Lehmann's bounds on two ¹Σ⁺ levels of two electrons on charges 5/2 and 5/4 at R = 1.25 bohr

Two electrons move in the continuum around fixed point charges: X(1) and X(2) are a distance R apart, where R = 1.25. In atomic units Ĥ = h₁ + h₂ + 1/r₁₂, with h = −∇²/2 − (5/2)/r_X(1) − (5/4)/r_X(2). Energies omit the Coulomb energy among the centres, (25/8)/1.25 = 2.5. The point group is C∞v, of whose rotations about the z axis only multiples of 45° are used to sort the states. In the sector ¹Σ⁺ (totally symmetric), the levels are E₀ ≤ E₁ ≤ …, with each multiplet counted once. Enclose the lowest few together.

Energy bounds are rounded outwards (lower ones and ρ down, upper ones up), and certified gaps are rounded up. The height above E₀ and its percentage come from the printed bounds.

The states of h below −0.35 are counted by the eigenvalues above 1 of its Birman–Schwinger kernel. Expanding that in 1300 Sturmians, with a bound on the rest, shows that eigenvalue number 31 is at most 0.924, so there are only 30: 10×σ + 6×π + 3×δ + φ. Gaussian orbitals |i⟩ approximate those, and 7×σ + 3×π + δ more allow for correlation. Bounds on their residuals prove h ≥ Σ eᵢ|i⟩⟨i| − 0.35(1 − P), where P projects on all 45. These are the main ones used below, with their radius about the centre of charge, their mean inverse distance from each kind of centre (which shows where they sit) and their e:

orbital | √⟨r²⟩ | ⟨1/r_X(1)⟩ | ⟨1/r_X(2)⟩ | e
1σ | 0.767 | 2.45 | 0.89 | −4.167
2σ | 1.31 | 0.95 | 1.50 | −2.168
3σ | 2.31 | 0.70 | 0.46 | −1.297
4σ | 3.3 | 0.41 | 0.51 | −0.862
5σ | 2.7 | 0.48 | 0.50 | −0.844
6σ | 4.7 | 0.34 | 0.26 | −0.633
7σ | 6.2 | 0.23 | 0.27 | −0.469

Without repulsion a configuration has its bare energy, the sum of its e. A state with an electron outside P is only known to lie above −4.167 − 0.35 = −4.517, a ceiling on every bound from these orbitals. Bazley's projection restores part of the repulsion: by Cauchy–Schwarz, 1/r₁₂ is at least the operator that is (Q r₁₂ Q)⁻¹ on a set Q of configurations and 0 elsewhere, so that replacement lowers every level.

Alone in Q, a configuration is lifted by 1/⟨r₁₂⟩, which is less than its true ⟨1/r₁₂⟩, while the others stay at their bare energies. The lowest few are:

sector | configuration | bare | ⟨r₁₂⟩ | bare + 1/⟨r₁₂⟩ | ⟨1/r₁₂⟩
¹Σ⁺ | (1σ)² | −4.167 − 4.167 = −8.334 | 0.8893 | −7.21 | 1.53
¹Σ⁺ | 1σ 2σ | −4.167 − 2.168 = −6.335 | 1.402 | −5.62 | 0.982
¹Σ⁺ | 1σ 3σ | −4.167 − 1.297 = −5.464 | 2.120 | −4.99 | 0.660
¹Σ⁺ | 1σ 4σ | −4.167 − 0.862 = −5.029 | 3.267 | −4.72 | 0.406
¹Σ⁺ | 1σ 5σ | −4.167 − 0.844 = −5.011 | 2.651 | −4.63 | 0.484
¹Σ⁺ | 1σ 6σ | −4.167 − 0.633 = −4.800 | 4.349 | −4.57 | 0.324
¹Σ⁺ | 1σ 7σ | −4.167 − 0.469 = −4.636 | 5.935 | −4.47 | 0.228

That projection supplies a ρ ≤ Eₙ. Take the lowest n Ritz functions ψ of K correlated Gaussians, with upper bounds λ and residuals r = (Ĥ − λ)ψ. If their matrix of (Ĥ − x)(Ĥ − ρ) has k negative eigenvalues, then at least k levels lie between x and ρ, so Eₙ₋ₖ > x. That is Lehmann's bound. Even with half its kinetic energy, h is certified to stay above −7.5. So with T the electrons' kinetic energy and any s > 0, Ĥ + c ≥ (T + s)/2 for c = 15 + s/2. Dividing the product by Ĥ + c gives a weighted bound, in which (ρ + c)μ takes the place of ‖r‖² when x is near λ, for a certified μ ≥ 2⟨r|(T + s)⁻¹|r⟩. For comparison, "one by one" estimates the gap from applying that to single functions from the top down, each taking as its ρ the better of the result for the level above and Bazley's bound on it.

¹Σ⁺ has 17·18/2 (σ⊗σ) + 9·10/2 (π⊗π) + 4·5/2 (δ⊗δ) + 1·2/2 (φ⊗φ) = 209 configurations. With Q made from the lowest orbitals:

orbitals | size of Q | E₀ ≥ | E₁ ≥ | E₂ ≥
1 | 1 | −7.210 | −6.335 | −5.464
2 | 3 | −7.186 | −5.583 | −5.464
4 | 4 | −7.181 | −5.583 | −5.464
5 | 7 | −7.159 | −5.581 | −5.029
7 | 16 | −7.154 | −5.561 | −4.965
13 | 22 | −7.152 | −5.559 | −4.964
17 | 52 | −7.145 | −5.553 | −4.954
30 | 83 | −7.141 | −5.552 | −4.951
37 | 134 | −7.112 | −5.522 | −4.935
45 | 209 | −7.016 | −5.471 | −4.913

Take n = 2, ρ = −4.913, s = 5 and c = 17.5. In brackets is each Ritz value's gap to its weighted lower bound, with both rounded outwards:

K | λ₀ | λ₁ | seconds
8 | −6.898 (1.035) | −5.357 (2.146) | 0.1
16 | −6.941 (0.147) | −5.413 (0.963) | 0.3
32 | −6.950 (0.027) | −5.431 (0.171) | 0.7
64 | −6.9516 (0.0039) | −5.434 (0.022) | 2.0
128 | −6.95191 (0.00031) | −5.4351 (0.0018) | 6.2
256 | −6.951931 (0.000026) | −5.43519 (0.00021) | 22

At K = 256, the certified gaps compare with the estimates from the matrix's diagonal alone:

level | ‖r‖²/(ρ − λ) | unweighted gap | μ(ρ + c)/(ρ − λ) | weighted gap | one by one
E₀ | 0.254/2.038931 ≈ 0.12 | 0.13 | 4.13×10⁻⁶·12.587/2.038931 ≈ 2.5×10⁻⁵ | 0.000026 | 3.3×10⁻⁵
E₁ | 0.220/0.52219 ≈ 0.42 | 0.43 | 8.12×10⁻⁶·12.587/0.52219 ≈ 0.00020 | 0.00021 | 0.00020

level | leading configurations (uncertified) | best enclosure | height above E₀
E₀ | (1σ)² 95% | [−6.951957, −6.951931] | —
E₁ | 1σ 2σ 91% | [−5.43540, −5.43519] | [1.516531, 1.516767] (±0.0078%)